A correlation in the Ising antiferromagnet on the triangle-centred kagome lattice

The infinite triangle-centred kagome lattice has sites A to E in each cell (x,y). The bonds are A–B, A–C(−1,0), A–E(0,−1), B–C, B–C(−1,0), B–D, B–E, B–E(0,−1), C–D, C–E, C–E(1,−1), D–E and their translates, where a bare letter means cell 0. Each site has a spin + or −, and δᵢⱼ is 1 for equal spins and 0 otherwise. The Boltzmann weight has a factor (3/4)^δᵢⱼ for each bond. Up to a shift of the energy's zero, that is H = −ΣJσᵢσⱼ with βJ = −0.144. Bound ⟨δᵢⱼ⟩ on sites A and E(0,−1), averaged over the lattice's symmetries, in any periodic Gibbs state.

Bounds are rounded outwards (lower ones down, upper ones up), and the gaps between them come from the printed numbers.

Averaging over lattice symmetries and reversing all spins keeps a state Gibbs. In a Gibbs state any finite set of free sites has Boltzmann probabilities given its boundary (the Dobrushin–Lanford–Ruelle equations), but the boundary's distribution is unknown. So any quantity's average lies between its least and greatest conditional mean, and terms that average to zero by symmetry may be added to it first. The tables give these conditional means, with one boundary state for each distinct row of means, and in each ⟨X⟩ is the wanted average.

Let site 0 = B be free, with the boundary 1 = A, 2 = C, 3 = C(−1,0), 4 = D, 5 = E, 6 = E(0,−1). Take X = (δ₀₁ + δ₀₄)/2, Y = (δ₁₃ + δ₁₆ + δ₂₄ + δ₄₅)/4, V = (δ₀₂ + δ₀₃ + δ₀₅ + δ₀₆)/4 and W = (δ₂₅ + δ₃₆)/2. By symmetry ⟨X⟩ = ⟨Y⟩ and ⟨V⟩ = ⟨W⟩.
boundary | odds +:− | X | Y | V | W | X − (3/11)(X − Y) − (1/28)(V − W) | X − (2/17)(X − Y) + (1/17)(V − W)
++++++ | 729:4096 | 0.151 | 1 | 0.151 | 1 | 0.413 | 0.201
+++++− | 81:256 | 81/337 | 3/4 | 0.370 | 1/2 | 0.384 | 0.293
++++−− | 9:16 | 9/25 | 1/2 | 1/2 | 0 | 0.3803 | 0.406
+++−++ | 81:256 | 1/2 | 1/2 | 81/337 | 1 | 0.527 | 0.455
+++−+− | 9:16 | 1/2 | 1/4 | 43/100 | 1/2 | 0.434 | 0.466
+++−−+ | 9:16 | 1/2 | 3/4 | 43/100 | 1/2 | 0.571 | 0.525
+++−−− | 1:1 | 1/2 | 1/2 | 1/2 | 0 | 0.482 | 9/17
++−++− | 9:16 | 9/25 | 1/2 | 1/2 | 1 | 0.416 | 0.347
++−+−− | 1:1 | 1/2 | 1/4 | 1/2 | 1/2 | 0.432 | 0.471
++−−+− | 1:1 | 1/2 | 0 | 1/2 | 1 | 0.381 | 0.412
+−+−−+ | 1:1 | 1/2 | 1 | 1/2 | 1 | 0.654 | 9/17
+−−+−− | 16:9 | 16/25 | 0 | 9/25 | 1 | 0.488 | 0.527
X − (3/11)(X − Y) − (1/28)(V − W) is least at ++++−−, so ⟨X⟩ ≥ 0.3803. X − (2/17)(X − Y) + (1/17)(V − W) is greatest at +++−−− and +−+−−+, so ⟨X⟩ ≤ 9/17.

Let site 0 = A be free, with the boundary 1 = B, 2 = C(−1,0), 3 = E(0,−1). Take X = (δ₀₁ + δ₀₂ + δ₀₃)/3.
boundary | odds +:− | X
+++ | 27:64 | 27/91
++− | 3:4 | 10/21
X is least at +++, so ⟨X⟩ ≥ 27/91. X is greatest at ++−, so ⟨X⟩ ≤ 10/21.

Let sites 0 = A and 1 = B be free, with the boundary 2 = C(−1,0), 3 = E(0,−1), 4 = C, 5 = D, 6 = E. Take X = δ₀₁, Y = (δ₁₄ + δ₁₆)/2, V = δ₂₃ and W = (δ₀₂ + δ₀₃)/2. By symmetry ⟨Y⟩ = ⟨V⟩ and ⟨X⟩ = ⟨W⟩.
boundary | odds ++:+−:−+:−− | X | Y | V | W | X − (2/15)(Y − V) − (34/35)(X − W) | X − (7/15)(X − W)
+++++ | 2187:12288:5184:16384 | 0.51525 | 0.20451 | 1 | 0.40160 | 0.511 | 0.46221
++++− | 243:768:576:1024 | 181/373 | 1/2 | 1 | 0.3872 | 0.457 | 0.439
+++−+ | 243:768:576:1024 | 181/373 | 117/373 | 1 | 0.3872 | 0.482 | 0.439
+++−− | 27:48:64:64 | 13/29 | 1/2 | 1 | 75/203 | 0.438 | 0.411
++−+− | 27:48:64:64 | 13/29 | 16/29 | 1 | 75/203 | 0.4315 | 0.411
++−−− | 27:27:64:36 | 9/22 | 9/22 | 1 | 27/77 | 0.4311 | 0.382
+−+++ | 81:256:108:192 | 3/7 | 27/91 | 0 | 1/2 | 0.458 | 0.462
+−++− | 9:16:12:12 | 3/7 | 1/2 | 0 | 1/2 | 0.4313 | 0.462
+−+−+ | 9:16:12:12 | 3/7 | 3/7 | 0 | 1/2 | 0.441 | 0.462
X − (2/15)(Y − V) − (34/35)(X − W) is least at ++−−−, so ⟨X⟩ ≥ 0.4311. X − (7/15)(X − W) is greatest at +++++, so ⟨X⟩ ≤ 0.4623.

Let sites 0 = C(−1,0), 1 = A and 2 = B be free, with the boundary 3 = B(−1,0), 4 = D(−1,0), 5 = E(−1,0), 6 = E(0,−1), 7 = C, 8 = D, 9 = E. Take X = (δ₀₁ + δ₁₂)/2, Y = (δ₀₃ + δ₂₇)/2, V = (δ₀₆ + δ₂₆)/2 and W = (δ₄₅ + δ₈₉)/2. By symmetry ⟨Y⟩ = ⟨V⟩ and ⟨X⟩ = ⟨W⟩.
boundary | X | Y | V | W | X − (5/73)(Y − V) − (1/182)(X − W) | X + (1/38)(Y − V) + (1/160)(X − W)
+++++++ | 0.452 | 0.272 | 0.272 | 1 | 0.455 | 0.449
++++++− | 0.453 | 0.329 | 0.329 | 1/2 | 0.453 | 0.453
+++++−− | 0.454 | 0.394 | 0.394 | 1 | 0.457 | 0.451
++++−++ | 0.453 | 0.431 | 0.329 | 1 | 0.449 | 0.452
++++−+− | 0.45445 | 0.35289 | 0.39393 | 1/2 | 0.458 | 0.453
++++−−− | 0.456 | 0.279 | 0.456 | 1 | 0.471 | 0.448
+++−+++ | 0.4163 | 0.3678 | 0.6322 | 1 | 0.438 | 0.406
+++−++− | 77/179 | 77/179 | 102/179 | 1/2 | 0.440 | 0.426
+++−+−− | 0.444 | 0.492 | 0.508 | 1 | 0.448 | 0.440
+++−−++ | 77/179 | 151/358 | 102/179 | 1 | 0.443 | 0.423
+++−−+− | 0.44395 | 0.34431 | 0.50801 | 1/2 | 0.455 | 0.439
++−+++− | 0.4504 | 0.3844 | 0.3844 | 0 | 0.448 | 0.4532
++−++−− | 317/709 | 317/709 | 317/709 | 1/2 | 0.447 | 0.447
++−+−++ | 0.4504 | 1/2 | 0.3844 | 1/2 | 0.443 | 0.453
++−+−+− | 317/709 | 0.421 | 317/709 | 0 | 0.446 | 0.449
++−−++− | 25/57 | 28/57 | 29/57 | 0 | 0.43739 | 0.441
++−−+−− | 317/709 | 392/709 | 317/709 | 1/2 | 0.440 | 0.450
++−−−++ | 25/57 | 1/2 | 29/57 | 1/2 | 0.440 | 0.438
+−−++−− | 25/57 | 29/57 | 29/57 | 1 | 0.442 | 0.435
+−−+−++ | 317/709 | 0.579 | 317/709 | 1 | 0.441 | 0.447
+−−−+−− | 0.4504 | 0.6156 | 0.3844 | 1 | 0.438 | 0.453
X − (5/73)(Y − V) − (1/182)(X − W) is least at ++−−++−, so ⟨X⟩ ≥ 0.4373. X + (1/38)(Y − V) + (1/160)(X − W) is greatest at ++−+++−, so ⟨X⟩ ≤ 0.4532.

Using every such identity gives a linear program for the boundary states' probabilities. Each row below adds one set of free sites, which replaces any that it contains. Gaps are relative to |⟨δᵢⱼ⟩ − 1/2|, the distance from random states, which is 0.0541 at the last row's midpoint.
region added | unknowns | ⟨δᵢⱼ⟩ ≥ | ⟨δᵢⱼ⟩ ≤ | gap | time
each single site | 16 | 0.431 | 0.457 | 48% | 0.01 s
A, B | 10 | 0.431 | 0.457 | 48% | <0.01 s
C(−1,0), B | 82 | 0.4431 | 0.4483 | 9.6% | 0.02 s
A, B, D | 77 | 0.4431 | 0.4483 | 9.6% | 0.02 s
C(−1,0), A, B | 41 | 0.4431 | 0.4483 | 9.6% | 0.02 s
C(−1,0), D(−1,0), A, B | 32 | 0.4431 | 0.4480 | 9.1% | 0.02 s
A, B, C, D, A(1,0) | 10 | 0.4431 | 0.4480 | 9.1% | 0.01 s
A, B, C, D, E, A(0,1) | 36 | 0.4431 | 0.4472 | 7.6% | 0.03 s
A, B, C, D, E, A(1,0), A(0,1) | 10 | 0.4431 | 0.4472 | 7.6% | 0.01 s
A, B, C, D, E, A(1,0), A(0,1), B(0,1) | 128 | 0.44561 | 0.44615 | 1.0% | 0.7 s

In row 9, the range is [0.4398, 0.4479] from one region and its own symmetries alone, the same with identities between single sites and [0.4431, 0.4472] with those between pairs. With the weight (3/4)^(δᵢⱼ) changed to w^(δᵢⱼ), row 9 gives [0.3763, 0.4011] at w = 2/5, [0.4128, 0.4250] at w = 3/5, [0.4610, 0.4625] at w = 5/6 and [0.4781, 0.4785] at w = 10/11.